Lower bounds from spin-reflection positivity for a triakis tetrahedron in the attractive Hubbard model

The eight sites have one orbital each, and the 18 bonds are 1–2–3–4, 1–3, 1–4, 1–5, 1–6, 1–7, 2–4, 2–5, 2–6, 2–8, 3–5, 3–7, 3–8, 4–6, 4–7 and 4–8. The Hamiltonian is H = −t Σ hᵢⱼ + U Σ nᵢ↑nᵢ↓, where hᵢⱼ = Σσ (c†ᵢσ cⱼσ + h.c.) hops along a bond. Here t = 1 and U = −4, so energies are in units of t.

E(N) is the lowest energy of this finite lattice model with N electrons. We certify E(8) and its even neighbours.

Bounds are rounded outwards (lower ones down, upper ones up), unless marked ≈. Differences and percentages come from the printed numbers.

Every multiplet of 8 electrons has a state with four of each spin. Its amplitudes form a 70×70 matrix W, indexed by the up and down occupations a and b. H acts as L(W) = TW + WT + D∘W, where T is the one-body operator for four spinless fermions, ∘ multiplies entries and D(a, b) = −4a·b. So D is minus a Gram matrix.

Replacing a Hermitian W by |W| can't raise that term and changes no other, so some lowest state has W₀ ⪰ 0 (Lieb). If W ≻ 0 and L(W) ⪰ eW, then E(8) tr(W₀W) = tr(W₀L(W)) ≥ e tr(W₀W). This matrix form of Barta's bound needs only 70×70 factorizations for 4,900 amplitudes. The one-electron levels are −4.854, −0.618 (three times), 1.618 (three times) and 1.854. W = 1 has L(W) = 2T − 16, so the lowest four give e ≈ 2×(−6.708) − 16 = −29.416. The best determinant found gives −22.98954 and a converged Lanczos vector −23.66848. Errors below are measured from the latter, as shares of the correlation energy between the two, 0.67894.

The matrix exp(−βT) is a number-projected BCS state, and multiplying its entries by exp(−gD), a Gutzwiller factor, keeps it positive. With tr W² = 1 and δ = 10⁻⁷ added to the diagonal, the largest e and the Rayleigh quotient bracket E(8) (a dash is below −100):

β | g = 0 | g = 0.05 | g = 0.1 | g = 0.2 | g = 0.3
0.3 | [−25.0, −22.1] | [−25.4, −21.7] | [−25.9, −21.2] | [−26.7, −20.0] | [−27.4, −18.9]
0.5 | [−71, −22.71] | [−25.0, −22.71] | [−24.8, −22.4] | [−25.7, −21.3] | [−26.6, −20.0]
0.7 | [–, −22.81] | [−31.1, −23.10] | [−24.33, −23.02] | [−25.1, −22.0] | [−26.0, −20.7]
1.5 | [–, −22.1] | [−53, −22.89] | [−32.5, −23.30] | [−26.7, −23.13] | [−26.7, −21.9]
3 | [–, −21.8] | [−73, −22.6] | [−55, −23.14] | [−52, −23.16] | [−46, −22.1]
10 | [–, −21.8] | [–, −22.6] | [–, −23.13] | [–, −23.16] | [–, −22.1]

The best lower bound here, at β = 0.7 and g = 0.1, errs by 97%, and the best upper bound, at β = 1.5 and g = 0.1, by 54%. The latter state's own lower bound is worse than that of W = 1. Lanczos vectors grown from W = 1 needn't be positive, so δ is tuned for their lower bounds.

steps | least eigenvalue of W | δ | E(8) ≥ | error | E(8) ≤ | error
4 | −0.04 | 0.1 | −25.07 | 206% | −22.506 | 171%
8 | −7×10⁻⁴ | 0.1 | −24.73 | 156% | −23.597 | 11%
12 | 6×10⁻⁴ | 0.01 | −24.24 | 84% | −23.6668 | 0.25%
16 | 8×10⁻⁴ | 3×10⁻⁴ | −23.699 | 4.5% | −23.66847 | 0.0015%

After 45 Lanczos steps, W's eigenvalues begin 0.916, 0.165, 0.165, 0.165 and 0.152. With δ = 10⁻⁷ it proves −23.66850 ≤ E(8) ≤ −23.66848, in 0.02 s. Other sectors go the same way.

N | size of W | free electrons | E(N) ≥ | E(N) ≤ | E(N) − E(N − 2)
2 | 8 | −9.708 | −10.5503 | −10.5502 | –
4 | 28 | −10.944 | −15.0635 | −15.0634 | [−4.5133, −4.5131]
6 | 56 | −12.180 | −19.4354 | −19.4353 | [−4.3720, −4.3718]
8 | 70 | −13.416 | −23.6685 | −23.6684 | [−4.2332, −4.2330]
10 | 56 | −10.180 | −25.9087 | −25.9086 | [−2.2403, −2.2401]
12 | 28 | −6.944 | −28.0298 | −28.0297 | [−2.1212, −2.1210]

So at N = 8 the next pair costs 1.9927 to 1.9931 more than the last, against 4.472 for free electrons.